Relaxation rate of a birth–death process with cooperatively repressed production

A count n = 0, 1, 2, … rises by one at rate b(n) = 100/(n² + 4) (cooperatively repressed production) and falls by one at rate d(n) = 0.25n(n + 1) + 2 min(n, 1) (recombination with an excess partner + service). Bound the generator's gap Δ, with no cut-off on n.

Bounds are rounded outwards (lower ones down, upper ones up), and the constant B in Hardy's inequality is rounded up. Percentages come from the printed bounds.

For any observable f, the differences f(n+1) − f(n) decay under a tridiagonal matrix whose row n is −d(n), a(n) = b(n) + d(n+1), −b(n+1). Constants drop out, so its lowest level is Δ. A positive trial vector with successive ratios v(n) gives Chen's Barta-type bound Δ ≥ inf κ(n), κ = a(n) − d(n)/v(n−1) − b(n+1)v(n).
With v = 1, κ = (n⁵ + 3n⁴ + 11n³ + 17n² + 428n + 220)/[2(n² + 2n + 5)(n² + 4)] for n ≥ 1, and runs 7.5, 8.5, 82/13, 61/13, 235/58, 229/58, 218/53, 4.42, …. Its least value is at n = 5, so Δ ≥ 229/58.
With v = 8/7, κ = (7n⁶ + 133n⁵ + 469n⁴ + 1463n³ − 596n² + 48524n + 12960)/[224(n² + 2n + 5)(n² + 4)] for n ≥ 1, and runs 65/14, 7.03, 5.65, 4.60, 4.43, 4.78, 5.41, …. Its least value is at n = 4, so Δ ≥ 4.43.

From π(n+1)/π(n) = b(n)/d(n+1), the equilibrium π runs 0.0021, 0.021, 0.12, 0.30, 0.33, 0.17, 0.048, 0.0075, …, with median 4. Hardy's inequality gives Δ ≥ 1/(4B), where B is the largest product of a tail's probability and the resistance Σ1/(πb) between it and the median. From the unrounded π, the largest on each side are 0.4421 × 0.4344 for n ≤ 3 and 0.2291 × 0.6081 for n ≥ 5. So Δ ≥ 1/(4 × 0.193) ≥ 1.29.

To force κ ≥ x, take p(n) = b(n+1)v(n) from the pivots p(n) = a(n) − x − b(n)d(n)/p(n−1):
n | b | d | a | p at x = 4.8, rounded down | at 4.9, up
0 | 25 | 0 | 27.5 | 22.7 | 22.6
1 | 20 | 2.5 | 23.5 | 16.4 | 16.4
2 | 12.5 | 3.5 | 17.5 | 10 | 9.94
3 | 100/13 | 5 | 191/13 | 6.04 | 5.93
4 | 5 | 7 | 14.5 | 3.9 | 3.7
5 | 100/29 | 9.5 | 925/58 | 2.74 | 2.2
6 | 2.5 | 12.5 | 18.5 | 2.29 | −0.604
7 | 100/53 | 16 | 1160/53 | – | –
As p(6) ≥ (6/5)b(7), continue with v = 6/5. Then κ(7 + j) − 4.8 ≥ (5j⁶ + 285j⁵ + 5999j⁴ + 62295j³ + 335900j² + 880140j + 860096)/[120(j² + 14j + 53)(j² + 16j + 68)] ≥ 0, so Δ ≥ 4.8. The pivot −0.604 shows that a finite block has a level at or below 4.9, so Δ ≤ 4.9.

The same two tests, with x optimized:
pivots kept | tail v | Δ ≥ | Δ ≤ | width over the best upper bound | seconds
1 | 8/7 | 4.43 | 27.6 | 480% | 0.2
3 | 6/5 | 4.52 | 12.2 | 159% | 0.2
4 | 5/4 | 4.58 | 8.17 | 74% | 0.2
6 | 11/10 | 4.809 | 5.16 | 7.3% | 0.1
7 | 21/20 | 4.8225 | 4.881 | 1.2% | 0.1
9 | 1 | 4.82411 | 4.82448 | 0.0077% | 0.2
10 | 1 | 4.82412 | 4.82414 | <0.001% | 0.2

So 4.82412 ≤ Δ ≤ 4.82414, a width of under 0.001% of the upper bound. Hardy reaches 27% of that bound, and v = 8/7 reaches 92%. The test function n has ⟨b⟩/Var n ≈ 6.6459/1.3441, about 1.02 times that bound (uncertified).